Stability against breakup of charges (−1, +2, −1, −1) of masses (2, 1.5, 1, 1)

Four point charges move in continuous three-dimensional space, with H = Σ pᵢ²/2mᵢ + Σᵢ<ⱼ qᵢqⱼ/rᵢⱼ and ħ = 1. Particles 1 to 4 have charges −1, +2, −1, −1 and masses 2, 1.5, 1, 1. E is the bottom of the spectrum, at zero total momentum, with identical particles symmetric in space. Labels such as 12 name groups of particles. Is there a bound state, and by how much?

All bounds are rounded outwards (lower ones down, upper ones up), with T and the required −V rounded up. Percentages come from the printed numbers and, except the first trial function's, are rounded down.

By the HVZ theorem the continuum starts at the lowest breakup into two fragments. A trial energy proves binding only against lower bounds on those. A fragment with no attraction counts as 0, and a pair with attraction −g/r and ν = 1/mᵢ + 1/mⱼ has −g²/(2ν). Triples are bounded below by a verified local energy (Barta) or by their pairs. Upper bounds come from Gaussians or from their own breakups. Rounded outwards:
12: g = 2, ν = 7/6, energy [−1.71429, −1.71428]
23, 24: g = 2, ν = 5/3, energy −1.2
123, 124: [−2.18598, −2.18060], at least 27% below its pair 12
234: [−1.75135, −1.74829], at least 45% below its pair 23

The breakups, up to symmetry, are:
fragments | their charges | energy
123 + 4 | 0, −1 | [−2.18598, −2.18060]
234 + 1 | 0, −1 | [−1.75135, −1.74829]
12 + 34 | +1, −2 | [−1.71429, −1.71428]
13 + 24 | −2, +1 | −1.2
134 + 2 | −3, +2 | 0
The lowest is 123 + 4.

A first trial function is exp(−Σ aᵢⱼrᵢⱼ²), with a₁₂ = 0.80, a₂₃ = a₂₄ = 0.056 and the rest zero. Its kinetic energy is (3/2)Σaν ≈ (3/2)(0.80 × 7/6 + 2 × 0.056 × 5/3) ≈ 1.680. Each ⟨1/r⟩ is √(8/(πΩ)), where Ω is the pair's resistance in a network of conductances aᵢⱼ: Ω₁₂ = 1.250, Ω₁₃ = Ω₁₄ = 19.11, Ω₂₃ = Ω₂₄ = 17.86, Ω₃₄ = 35.71. The potential energy is −2 × 1.427 + 2 × 0.3650 − 4 × 0.3776 + 0.2670 ≈ −3.367. The total, about −1.687, is 23% short of −2.18598.

Sums of such Gaussians, symmetrized and with every aᵢⱼ locally optimized as a random search adds terms, under a growing cap on their widths, give in ball arithmetic the upper bounds U. Margins are relative, and rounded down.
Gaussians | U | margin below −2.18598 | below −2.18060 (no proof) | seconds
1 | −1.796 | −17.9% | −17.7% | 0.04
3 | −2.103 | −3.80% | −3.56% | 0.1
8 | −2.181 | −0.228% | 0.0183% | 0.3
20 | −2.20462 | 0.852% | 1.10% | 1.3
60 | −2.21026 | 1.11% | 1.36% | 3.4
200 | −2.21072 | 1.13% | 1.38% | 14

U first passes −2.18598 with 20 Gaussians. The system is bound, by at least 0.0247. A separate splitting of H into triples gives E ≥ −2.3035, so the binding energy is at most 0.123.

In the last trial state (⟨1/r⟩ is rounded so as to raise the energy, and ⟨r⟩ is uncertified):
pairs | qᵢqⱼ | ⟨1/r⟩ | ⟨r⟩ | ⟨r⟩ of the pair alone
12 | −2 | 1.5875 | 0.975 | 0.875
13, 14 | +1 | 0.51791 | 3.10 | –
23, 24 | −2 | 0.64652 | 2.94 | 1.25
34 | +1 | 0.30403 | 4.62 | –
Its potential energy is thus V ≤ −4.4212, and its kinetic energy is found to be T ≤ 1.2991/m₁ + 1.6125/m₂ + 0.24314/m₃ + 0.24314/m₄. For other masses the same state, best dilated, gives E ≤ −V²/(4T). That proves binding if it's below each breakup whose fragments don't have opposite charges, since a 1/r tail binds any that do. For a fragment of three or more, lighter particles keep the lower bound, and ones f times as heavy at worst multiply it by f. For example:
change | T | E ≤ | those breakups ≥ | verdict
m₁ × 0.97 | 2.2310 | −2.1903 | −2.1860 (123 + 4) | bound
m₁ × 1.03 | 2.1920 | −2.2293 | −2.2516 (123 + 4) | undecided
m₂ × 0.97 | 2.2441 | −2.1776 | −2.1860 (123 + 4) | undecided
m₂ × 1.03 | 2.1796 | −2.2420 | −2.2516 (123 + 4) | undecided
m₃ × 0.97 | 2.2184 | −2.2028 | −2.1860 (123 + 4) | bound
m₃ × 1.03 | 2.2038 | −2.2174 | −2.2516 (123 + 4) | undecided
m₃ and m₄ × 0.97 | 2.2259 | −2.1954 | −2.1860 (123 + 4) | bound
m₃ and m₄ × 1.03 | 2.1967 | −2.2245 | −2.2516 (123 + 4) | undecided
At the original masses it's enough that −V ≥ 4.3969 > √(4 × 2.2109 × 2.18598). The repulsions add up to at most 1.340 and can only raise thresholds, so they could all be 1.8% stronger.

Suppose that only one level of the trial state's symmetry lay below ρ = −2.18598, which isn't proved. With the state's variance of 0.122 and ρ − U ≥ 0.0247, Temple's inequality would give E ≥ −2.210727 − 0.122/0.0247 ≥ −7.15, no better than −2.3035. A further calculation, which weights the residual by the inverse kinetic energy (Lehmann and Goerisch), would give −2.21278. Without the hypothesis, this shows only that some level lies between that value and ρ.